Density-matrix bounds for the acetaldehyde enolate ion (H₂CCHO⁻) as the C1–C2 bond stretches, (10e, 9o)

The model geometry is planar Cs, with these bond lengths in Å: C1–C2 1.39; C2–O 1.25; C1–H1 1.09; C1–H2 1.09; C2–H3 1.14. Angles: O–C2–C1 131°, H1–C1–C2 121°, H2–C1–C2 121°, H3–C2–C1 111°. Dihedral: H1–C1–C2–O 0°. From there C1–C2 is set to r = 1.2, 1.39, 1.7, 2, 2.4 and 2.8 Å, the pieces moving rigidly. At each point H is the Coulomb Hamiltonian of 10 electrons in the 9 natural orbitals of a ¹A′ CASSCF/cc-pVDZ solution, with 7 inner orbitals (7 a′) kept full. This finite model is defined by its integrals in double precision, and its lower bounds say nothing about the continuum.

Orbitals at 1.39 Å (Cs labels; main atomic weights):
1 (a″): π(C2–O); O 2p 75%, C2 2p 24%
2 (a′): σ(C1–C2, C1–H2); C1 2s 23%, C2 2s 20%, C1 2p 20%
3 (a′): σ(C1–H2); C1 2p 42%, H2 1s 37%
4 (a′): σ(C2–H3); C2 2p 43%, H3 1s 40%
5 (a″): π(C1–C2); C1 2p 71%, C2 2p 20%
6 (a″): π*(C1–C2, C2–O); C2 2p 53%, C1 2p 29%
7 (a′): σ*(C1–C2, C2–H3); H3 1s 35%, C2 2s 31%, C2 2p 15%
8 (a′): σ*(C1–H2); H2 1s 37%, C1 2s 27%, C1 2p 13%
9 (a′): σ*(C1–C2, C1–H2); C1 2p 36%, C2 2p 29%

E(r) is H's lowest singlet eigenvalue, in millihartree (mEh) from −152.299 hartree. The correlation energy will mean its depth below the restricted Hartree–Fock solution of H that is reached from Φ, the closed-shell determinant of these orbitals with most weight in that state. How do the lower bounds hold up along this path, and do MP2 or coupled cluster fall below them?

Energy bounds are rounded outwards (lower ones down, upper ones up), and MP2, CCSD and CCSD(T) energies towards E. The bounds' gaps, and the percentages that follow, come from the printed numbers.

⟨H⟩ is linear in the one- and two-electron density matrices (the moments), so its minimum under conditions that every state obeys is a lower bound, here certified in interval arithmetic. The minimizing moments are called the optimum. With annihilators a, occupations n = a†a and their total N, ⟨B†B⟩ ≥ 0 for any linear combination B of monomials aa (D), a†a† (Q) or a†a (G). For aaa (T1) or a†aa (T2), the three-electron terms cancel in ⟨B†B + BB†⟩ ≥ 0. The moments are spin-invariant, and obey the sum rules ⟨X(N − 10)⟩ = ⟨XS_z⟩ = 0 for X = 1 or a†a.

Full CI gives the trial state Ψ (¹A′), which is numerically exact, so the gaps below are the lower bounds' own slack.
r | natural occupations | weight of Φ | correlation energy | E ≤
1.2 Å | 2.00 1.99 1.98 1.98 1.97 0.04 0.02 0.02 0.01 | 0.96 | 80.0 | −39.852
1.39 Å | 1.99 1.98 1.98 1.98 1.96 0.05 0.02 0.02 0.02 | 0.94 | 90.3 | −90.752
1.7 Å | 1.98 1.98 1.98 1.96 1.94 0.08 0.04 0.02 0.02 | 0.92 | 107 | −46.424
2 Å | 1.98 1.98 1.98 1.92 1.92 0.10 0.08 0.02 0.02 | 0.89 | 119 | 22.406
2.4 Å | 1.98 1.98 1.96 1.90 1.85 0.16 0.13 0.02 0.02 | 0.84 | 127 | 95.99
2.8 Å | 1.98 1.98 1.97 1.92 1.75 0.26 0.09 0.02 0.02 | 0.81 | 136 | 140.90

Lower bounds, with each gap as a share of the correlation energy:
r | DQ | DQG | DQG+T1 | DQG+T1+T2
1.2 Å | −387 (434%) | −48.28 (11%) | −42.39 (3.2%) | −40.032 (0.23%)
1.39 Å | −671 (643%) | −100.10 (10%) | −93.62 (3.2%) | −91.020 (0.30%)
1.7 Å | −1113 (997%) | −58.34 (11%) | −50.48 (3.8%) | −47.031 (0.57%)
2 Å | −1359 (1161%) | 6.37 (13%) | 16.13 (5.3%) | 21.004 (1.2%)
2.4 Å | −1576 (1317%) | 72.1 (19%) | 84.61 (9.0%) | 92.33 (2.9%)
2.8 Å | −1638 (1308%) | 114.6 (19%) | 129.16 (8.6%) | 138.39 (1.8%)
mean seconds | 0.6 | 0.6 | 1.4 | 16

Next is the DQG optimum, uncertified. An eigenvalue is the least value of a condition's mean square over B with coefficients of norm 1 (– if above −10⁻⁵). At 2.8 Å another singlet is so close that the optimum may resemble a mixture of states.
r | DQG gap | largest difference from Ψ's occupations | T1 eigenvalue | T2 eigenvalue | gap closed by T1
1.2 Å | 8.428 | 0.0061 | −0.0035 | −0.0056 | 70%
1.39 Å | 9.348 | 0.0089 | −0.0048 | −0.0073 | 69%
1.7 Å | 11.916 | 0.015 | −0.0069 | −0.0098 | 66%
2 Å | 16.036 | 0.026 | −0.011 | −0.015 | 61%
2.4 Å | 23.89 | 0.068 | −0.019 | −0.028 | 52%
2.8 Å | 26.3 | 0.29 | −0.027 | −0.046 | 55%

At 1.39 Å, Ψ has the leading weights |222220000⟩ 0.945, |222202000⟩ 0.015, |222020200⟩ 0.0038 (digits are occupations of that point's natural orbitals, in order). The DQG optimum violates T1, for example on orbitals 4 [σ(C2–H3)], 7 [σ*(C1–C2, C2–H3)], 8 [σ*(C1–H2)] and 9 [σ*(C1–C2, C1–H2)]. Take B₁ = a₉↑a₈↑a₄↑ and B₂ = a₉↑a₇↑a₄↑ (braces are anticommutators).
rounded mean of | Ψ | DQG
{B₁†, B₁} = n₄↑n₈↑n₉↑ + (1−n₄↑)(1−n₈↑)(1−n₉↑) = 1 − n₄↑ − n₈↑ − n₉↑ + n₄↑n₈↑ + n₄↑n₉↑ + n₈↑n₉↑ | 0.0062 | 0.0042
{B₂†, B₂} = n₄↑n₇↑n₉↑ + (1−n₄↑)(1−n₇↑)(1−n₉↑) | 0.0021 | 0.0007
{B₁†, B₂} = [n₄↑n₉↑ − (1−n₄↑)(1−n₉↑)]a†₈↑a₇↑ = −(1 − n₄↑ − n₉↑)a†₈↑a₇↑ | −0.0025 | −0.0029
In the last column the cross term's size exceeds the Cauchy–Schwarz limit √(0.0042×0.0007) = 0.0017. For B = B₁ + 2B₂, ⟨B†B + BB†⟩ = 0.0042 + 4×0.0007 − 4×0.0029 = −0.0046, against 0.0046 in Ψ. Alone, this 2×2 block gives E ≥ −100.07, closing 0.3% of the gap.

That optimum also violates T2, for example on orbitals 2 [σ(C1–C2, C1–H2)], 3 [σ(C1–H2)], 6 [π*(C1–C2, C2–O)], 8 [σ*(C1–H2)] and 9 [σ*(C1–C2, C1–H2)]. Take B₁ = a†₆↓a₉↑a₃↑, B₂ = a†₆↓a₈↑a₂↑ and B₃ = a†₆↓a₈↑a₃↑.
rounded mean of | Ψ | DQG
{B₁†, B₁} = n₃↑(1−n₆↓)n₉↑ + (1−n₃↑)n₆↓(1−n₉↑) = n₆↓ − n₃↑n₆↓ + n₃↑n₉↑ − n₆↓n₉↑ | 0.0046 | 0.0072
{B₂†, B₂} = n₂↑(1−n₆↓)n₈↑ + (1−n₂↑)n₆↓(1−n₈↑) | 0.0081 | 0.0056
{B₃†, B₃} = n₃↑(1−n₆↓)n₈↑ + (1−n₃↑)n₆↓(1−n₈↑) | 0.0051 | 0.0028
{B₁†, B₂} = [(1−n₆↓) + n₆↓]a†₃↑a†₉↑a₈↑a₂↑ = a†₃↑a†₉↑a₈↑a₂↑ | 0.0004 | 0.0005
{B₁†, B₃} = [n₃↑(1−n₆↓) − (1−n₃↑)n₆↓]a†₉↑a₈↑ = (n₃↑ − n₆↓)a†₉↑a₈↑ | 0.0027 | 0.0032
{B₂†, B₃} = [(1−n₆↓)n₈↑ − n₆↓(1−n₈↑)]a†₂↑a₃↑ = −(n₆↓ − n₈↑)a†₂↑a₃↑ | −0.0036 | −0.0039
For B = B₁ − B₂ − 2B₃, the last column gives ⟨B†B + BB†⟩ = 0.0072 + 0.0056 + 4×0.0028 − 2×0.0005 − 4×0.0032 − 4×0.0039 = −0.0054, against 0.0071 in Ψ. Alone, this 3×3 block gives E ≥ −100.08, closing 0.2% of the gap.

At 2.8 Å, where the DQG gap is largest in mEh, Ψ has the leading weights |222220000⟩ 0.813, |222202000⟩ 0.106, |222020200⟩ 0.031. The DQG optimum violates T2, for example on orbitals 3 [C1 2pπ] and 5 [σ(C1–C2)]. For B = a†₅↓a₅↑a₃↑, {B†, B} = n₃↑n₅↑(1−n₅↓) + (1−n₃↑)(1−n₅↑)n₅↓ = n₅↓ + n₃↑n₅↑ − n₃↑n₅↓ − n₅↑n₅↓ has the mean 0.007 in Ψ, but −0.009 in that optimum. Alone, this inequality gives E ≥ 114.9, closing 1.1% of the gap.

That optimum also violates T1, for example on orbitals 4 [π(C2–O)], 5 [σ(C1–C2)] and 7 [π*(C2–O)]. Take B₁ = a₇↑a₅↓a₄↑ and B₂ = a₇↓a₅↑a₄↑.
rounded mean of | Ψ | DQG
{B₁†, B₁} = n₄↑n₅↓n₇↑ + (1−n₄↑)(1−n₅↓)(1−n₇↑) = 1 − n₄↑ − n₅↓ − n₇↑ + n₄↑n₅↓ + n₄↑n₇↑ + n₅↓n₇↑ | 0.006 | 0.007
{B₂†, B₂} = n₄↑n₅↑n₇↓ + (1−n₄↑)(1−n₅↑)(1−n₇↓) | 0.004 | 0.006
{B₁†, B₂} = [n₄↑ + (1−n₄↑)]a†₅↓a†₇↑a₇↓a₅↑ = a†₅↓a†₇↑a₇↓a₅↑ | 0.001 | 0.016
In the last column the cross term's size exceeds the Cauchy–Schwarz limit √(0.007×0.006) = 0.006. For B = B₁ − B₂, ⟨B†B + BB†⟩ = 0.007 + 0.006 − 2×0.016 = −0.019, against 0.008 in Ψ. Alone, this 2×2 block gains next to nothing.

MP2, CCSD (iterated from the CISD amplitudes) and CCSD(T) are floating-point values for the same H, on the restricted Hartree–Fock solution that Φ relaxes to.
r | HOMO–LUMO gap (hartree) | MP2 | CCSD | CCSD(T)
1.2 Å | 0.75 | −21.5 | −39.38 | −39.716
1.39 Å | 0.63 | −70.6 | −89.85 | −90.49
1.7 Å | 0.51 | −21.5 | −44.2 | −45.84
2 Å | 0.44 | 57.2 | 26.3 | 23.33
2.4 Å | 0.40 | 147.3 | 100.0 | 97.02
2.8 Å | 0.34 | 195.2 | 143.4 | 141.24
All the values shown lie above the upper bounds, and so above E.

One point's lower bound and another's upper bound enclose E(2.8 Å) − E(1.39 Å), which the trial energies put at 231.652.
conditions | at least | at most | width over that
DQG | 114.6 − (−90.752) = 205.352 | 140.90 − (−100.10) = 241 | 15%
DQG+T1 | 129.16 − (−90.752) = 219.912 | 140.90 − (−93.62) = 234.52 | 6.3%
DQG+T1+T2 | 138.39 − (−90.752) = 229.142 | 140.90 − (−91.020) = 231.92 | 1.2%
DQG proves that 1.39 Å is the lowest of these points in this orbital space, whereas DQ cannot rule out 1.2 Å, 1.7 Å, 2 Å, 2.4 Å or 2.8 Å.